Weighted cluster bounds for the extended Hubbard model on a two-dimensional net with 10-rings and four sites per cell at n = 3/4

Spin-½ electrons move on an infinite two-dimensional lattice with sites A, B, C and D in each cell. Each cell's bonds, with the far end's cell offset in brackets, are of three types:
  α: A–C, C–D
  β: B–D, B–A(1,1)
  γ: B–B(1,0)
Coordination numbers are 2 for A, C and D, and 4 for B.

  H = Σ_bonds [−t T_ij + V n_i n_j] + Σ_sites U d_i,

with T_ij = Σ_σ (c†_iσ c_jσ + h.c.), n_i = n_i↑ + n_i↓ and d_i = n_i↑ n_i↓. Here t = 1, V = 3 and U = 4. There are n = 3/4 electrons per site, or 3 per cell, and e is the ground-state energy per site. How well do clusters of 2 to 8 sites bound e from below?

Bounds are rounded outwards (lower ones down, upper ones up), and levels are rounded down unless marked “about”. Unless stated otherwise, gaps and percentages come from the printed numbers.

Single bonds. Sharing each site's terms equally among its bonds writes H − μ Σ n_i, with μ = 3, as a sum of two-site operators h.
  α, 2 per cell (1 = A, 2 = C): h = −T_12 + 3 n_1 n_2 + 2(d_1 + d_2) − 1.5(n_1 + n_2). With N = 0 to 4 electrons the lowest levels are 0, −2.5, −0.5 − 0.5√17 ≥ −2.5616, 2.5 and 10.
  β, 2 per cell (1 = B, 2 = D): h = −T_12 + 3 n_1 n_2 + d_1 + 2 d_2 − 0.75 n_1 − 1.5 n_2. The levels are 0, −1.125 − 0.125√73 ≥ −2.1931, −2.1660, 4.125 − 0.125√65 ≥ 3.1172 and 10.5.
  γ, 1 per cell (1 = B, 2 = B): h = −T_12 + 3 n_1 n_2 + (d_1 + d_2) − 0.75(n_1 + n_2). The levels are 0, −1.75, 0.5 − √5 ≥ −1.7361, 3.75 and 11.
A cell has ⟨Σ n_i⟩ = 3, so e ≥ [2 × (−2.5616) + 2 × (−2.1931) − 1.75 + 3 × 3]/4 ≥ −0.5649.

Upper bounds come from trial states. Uncorrelated sites, filled at random so as to minimize just the on-site terms, have energy 135/64. A Hartree–Fock state in a doubled cell (local spins up to 0.35, hardly any net spin, densities that differ by up to 0.26 on equivalent sites) gives e ≤ 0.5121. Separate strips holding 14/15 of the bonds, in matrix-product states of bond dimension 120, give e ≤ 0.4776. A gap is the distance from a lower bound to 0.4776, relative to the energy 135/64 − 0.4776 ≈ 1.6318 gained over the uncorrelated sites.

Anderson's clusters. Averaging a ground state over the lattice's symmetries keeps its energy and gives equivalent terms equal means. The equivalent sites are A ~ D. So if a cluster operator h has the same total coefficient, for each type of term, as one cell of H − μ Σ n_i, then 4e − 3μ = ⟨h⟩, which is at least the lowest level λ of h over all sectors of particle number and Sᶻ. Each bound has its own best μ, and a cluster's means refer to a mixture of the lowest states of h with the right density. Several clusters (I, II, …) may share h, and then their λ add. In equal sharing, each of them counts once for every symmetric copy that it has per cell. The table gives the lower bound on e when each total is shared equally, and when the shares are optimized. Sites are named by position, so B10 is site B of cell (1,0).
row | sites | shape | bonds | largest sector | equal weights | optimized | gap | seconds
(a) | B00 C00 D00; B00 D00 B10 | path; path | 1α 1β; 1β 1γ | 9 | −0.5350 | −0.2106 | 42% | 0.2
(b) | B00 C00 D00 B10 | path | 1α 1β 1γ | 36 | −0.1547 | −0.0686 | 33% | 0.1
(c) | B00 C00 D00 B10 D10 | path | 1α 2β 1γ | 100 | −0.2037 | −0.0567 | 33% | 0.2
(d) | A00 B00 C00 D00 B10 | path | 2α 1β 1γ | 100 | −0.1020 | 0.0815 | 24% | 0.2
(e) | B00 C00 D00 B10 C10 D10 | path | 2α 2β 1γ | 400 | −0.0493 | −0.0493 | 32% | 0.2
(f) | B00 B10 C10 D10 B20 A21 | tree | 1α 2β 2γ | 400 | −0.3480 | 0.1235 | 22% | 0.7
(g) | A00 B00 C00 D00 B10 C10 D10 | path | 3α 2β 1γ | 1225 | −0.0164 | 0.1427 | 21% | 2
(h) | B00 B10 C10 D10 B20 A21 C21 | tree | 2α 2β 2γ | 1225 | −0.1277 | 0.1634 | 19% | 1
(i) | A00 B00 C00 D00 A10 B10 C10 D10 | path | 4α 2β 1γ | 4900 | 0.0155 | 0.1478 | 20% | 9
(j) | B00 A10 B10 C10 D10 B20 A21 C21 | tree | 3α 2β 2γ | 4900 | −0.1165 | 0.3117 | 10% | 12
With equal weights (c), (f), (h) and (j) each lose to some smaller cluster. Optimized, (d) with 5 sites beats every equal-weight row.

Number the sites as listed, from 1. Row (a) has bonds α 23, β 13 in I and β 12, γ 13 in II. Its optimized weights, at μ = 3.37, round to
  h on I = −2 T_23 − 1.28 T_13 + 8.21 d_3 − 1.16 d_1 + 4 d_2 + 6 n_2 n_3 + 3.43 n_1 n_3 − 6.11 n_3 − 1.34 n_1 − 3.37 n_2.
  h on II = −0.72 T_12 − T_13 − 0.21 d_2 + 4.76 d_1 + 0.4 d_3 + 2.57 n_1 n_2 + 3 n_1 n_3 − 0.63 n_2 − 1.58 n_1 − 0.45 n_3.
With 0, 1, 2, … electrons the lowest levels are about 0.00, −7.38, −8.564, −8.571, −8.01, 5.62, 27.13 on I; 0.00, −2.390, −2.388, −2.386, −2.393, 7.42, 21.91 on II. The proved minima give e ≥ [−8.5712 − 2.3929 + 3.37 × 3]/4 ≥ −0.2136. A separate certificate, not shown, has less rounded coefficients, and its own minima over all particle numbers give −0.2106.

Row (d) has bonds α 13 34, β 24, γ 25. Its optimized weights, at μ = 3.84, round to
  h = −0.7 T_13 − 1.3 T_34 − 2 T_24 − T_25 + 0.63 d_1 + 7.37 d_4 + 3.9 d_2 + 0.1 d_5 + 4 d_3 + 1.57 n_1 n_3 + 4.43 n_3 n_4 + 6 n_2 n_4 + 3 n_2 n_5 − 0.73 n_1 − 6.95 n_4 − 3.28 n_2 − 0.56 n_5 − 3.84 n_3.
The levels are about 0.00, −8.18, −10.78, −11.196, −11.192, −10.81, −10.40, −2.61, 6.69, 22.79, 45.28. The proved minimum gives e ≥ [−11.1959 + 3.84 × 3]/4 ≥ 0.0810. A separate certificate with less rounded coefficients gives 0.0815.

Row (f) has bonds α 34, β 24 26, γ 12 25. Its optimized weights, at μ = 3.44, round to
  h = −2 T_34 − 1.23 T_24 − 0.77 T_26 − (T_12 + T_25)/2 + 7.71 d_4 + 0.29 d_6 + 0.38(d_1 + d_5)/2 + 3.62 d_2 + 4 d_3 + 6 n_3 n_4 + 4.43 n_2 n_4 + 1.57 n_2 n_6 + 3(n_1 n_2 + n_2 n_5)/2 − 6.41 n_4 − 0.47 n_6 − 0.53(n_1 + n_5)/2 − 2.91 n_2 − 3.44 n_3.
The levels are about 0.00, −7.68, −9.69, −9.826, −9.825, −9.77, −9.825, −9.824, −9.825, −1.43, 9.15, 25.57, 48.48. The proved minimum gives e ≥ [−9.8259 + 3.44 × 3]/4 ≥ 0.1235.

Row (h) has bonds α 34 67, β 24 26, γ 12 25. In its certificate, at μ = 3.26, h is the sum over rows of the coefficient times the average of the operators.
operators | equal share | mean at equal shares (uncertified) | optimized coefficient, rounded
d_i on B, total 4:
  d_1, d_5 | 2/3 | 0.03 | 0.41
  d_2 | 1/3 | 0.002 | 3.59
n_i on B, total −3.26:
  n_1, n_5 | 2/3 | 1.02 | −0.59
  n_2 | 1/3 | 0.08 | −2.67
The terms that leave no choice add −2(T_34 + T_67)/2 − 2(T_24 + T_26)/2 − (T_12 + T_25)/2 + 8(d_4 + d_6)/2 + 4(d_3 + d_7)/2 + 6(n_3 n_4 + n_6 n_7)/2 + 6(n_2 n_4 + n_2 n_6)/2 + 3(n_1 n_2 + n_2 n_5)/2 − 6.52(n_4 + n_6)/2 − 3.26(n_3 + n_7)/2.
The levels are about 0.00, −4.66, −8.05, −9.03, −9.125, −9.06, −9.132, −9.132, −9.140, −4.74, −0.09, 7.11, 14.91, 30.66, 49.92. The proved minimum gives e ≥ [−9.1402 + 3.26 × 3]/4 ≥ 0.1599. A separate certificate with less rounded coefficients gives 0.1634. Equal weights let ⟨n_1⟩ exceed ⟨n_2⟩ by 0.94, and the optimum brings both to about 0.34.

Reweighting (h) gains 0.2911, or 48% of its gap at equal weights. By the unrounded bounds of separate runs, reweighting only n_i gives 89% of that gain and only d_i gives 1%.

The gap 0.3142 of (h) splits among the terms of H by the difference of their uncertified means:
term | coefficient per site | mean in the bound | in the best trial state | part of the gap
T_ij on α bonds | −0.5 | 1.5960 | 1.0015 | 0.297
T_ij on β bonds | −0.5 | 0.6824 | 0.5993 | 0.042
T_ij on γ bonds | −0.25 | 0.4186 | 0.1226 | 0.074
d_i on A and D | 2 | 0.2452 | 0.2801 | 0.070
d_i on B | 1 | 0.0317 | 0.0498 | 0.018
d_i on C | 1 | 0.1330 | 0.0506 | −0.082
n_i n_j on α bonds | 1.5 | 0.3245 | 0.2986 | −0.039
n_i n_j on β bonds | 1.5 | 0.1586 | 0.1229 | −0.054
n_i n_j on γ bonds | 0.75 | 0.0371 | 0.0207 | −0.012

Result: 0.3117 ≤ e ≤ 0.4776, a gap of 10%. The lower bound comes from row (j), by a separate certificate that is not shown. The best mean-field energy found, 0.5121, is too high by 0.0345 to 0.2004.